The saturation field of the spin-(½, 2) Heisenberg dimerized J₁–J₂ chain

Each cell n ∈ ℤ has spins aₙ and bₙ of lengths ½ and 2 (ħ = 1), and

H = H₀ − h Sᶻ_total, with H₀ = Σₙ [−aₙ·bₙ + 1.5 bₙ·aₙ₊₁ + aₙ·aₙ₊₁ + bₙ·bₙ₊₁].

Bracket h_sat, the least h at which the polarized state is a ground state.

Upper bounds are rounded up.

The polarized state has ⟨H₀⟩ = −1 + 1.5 × 1 + 1/4 + 4 = 4.75 per cell. A magnon (one spin lowered by a step) of momentum k costs an eigenvalue of h + T, where the Hermitian matrix T has

T_aa = −2 + cos k, T_bb = −4.25 + 4 cos k, T_ab = −1 + 1.5 e^(−ik).

With u = cos k, det(h + T) = (h + u − 1)(h + 4u − 5.25). This is h(h − 1.25) at k = 0 and (h − 2)(h − 9.25) at k = π. Over all k, the largest root in h occurs at k = π. Below it a magnon lowers the energy, so h_sat ≥ h₁ = 9.25, where det(h + T) = 4(u + 1)(u + 8.25).

For each spin let ν = s − Sᶻ and β = S⁺/√(2s). Then, summing the quadratic form over sites, H = const + β†(h + T)β + V, with

V = Σₙ [−ν(aₙ)ν(bₙ) + 1.5 ν(bₙ)ν(aₙ₊₁) + ν(aₙ)ν(aₙ₊₁) + ν(bₙ)ν(bₙ₊₁) + (h − 4.25) ν(bₙ)(ν(bₙ) − 1)/4].

At h = 9.25, with |A|² = A†A, β†(h + T)β = Σₙ [(1/10) |5a⁺ₙ − b⁺ₙ|² + (3/20) |b⁺ₙ + 5a⁺ₙ₊₁|² + (1/2) |a⁺ₙ + a⁺ₙ₊₁|² + (1/2) |b⁺ₙ + b⁺ₙ₊₁|²]. Magnons attract through ν(aₙ)ν(bₙ), so h₁ might not suffice.

From above, H is the sum of the translates of

K = −a₂·b₂ + (3/4) (b₁·a₂ + b₂·a₃) + a₂·a₃ + b₁·b₂ − h[(1/2) (aᶻ₂ + aᶻ₃ + bᶻ₁ + bᶻ₂)],

whose polarized state lies below all its states with 1, 2, 3 and 4 magnons beyond h ≈ 9.25603, 8.313, 7.377 and 6.448 respectively (no larger number needs more than the highest of these), so h_sat ≤ 9.2561. Adding to K the best terms that cancel between translates gives 9.25001.

So 9.25 ≤ h_sat ≤ 9.25001, which is within 0.00001 of h₁. The upper bound comes from K with the best terms added, by a separate certificate that is not printed.

With coupling g on aₙ·aₙ₊₁ + bₙ·bₙ₊₁, the cluster b₁…a₄ confirms each h₁ as h_sat to 0.00001:

g | h₁ | reached at
0.25 | (15 + √409)/8 ≈ 4.4030 | k = π
0.5 | (25 + √481)/8 ≈ 5.8665 | k = π
1.5 | (65 + √1489)/8 ≈ 12.9484 | k = π
2 | (85 + 5√97)/8 ≈ 16.7805 | k = π
3 | (125 + √5161)/8 ≈ 24.6050 | k = π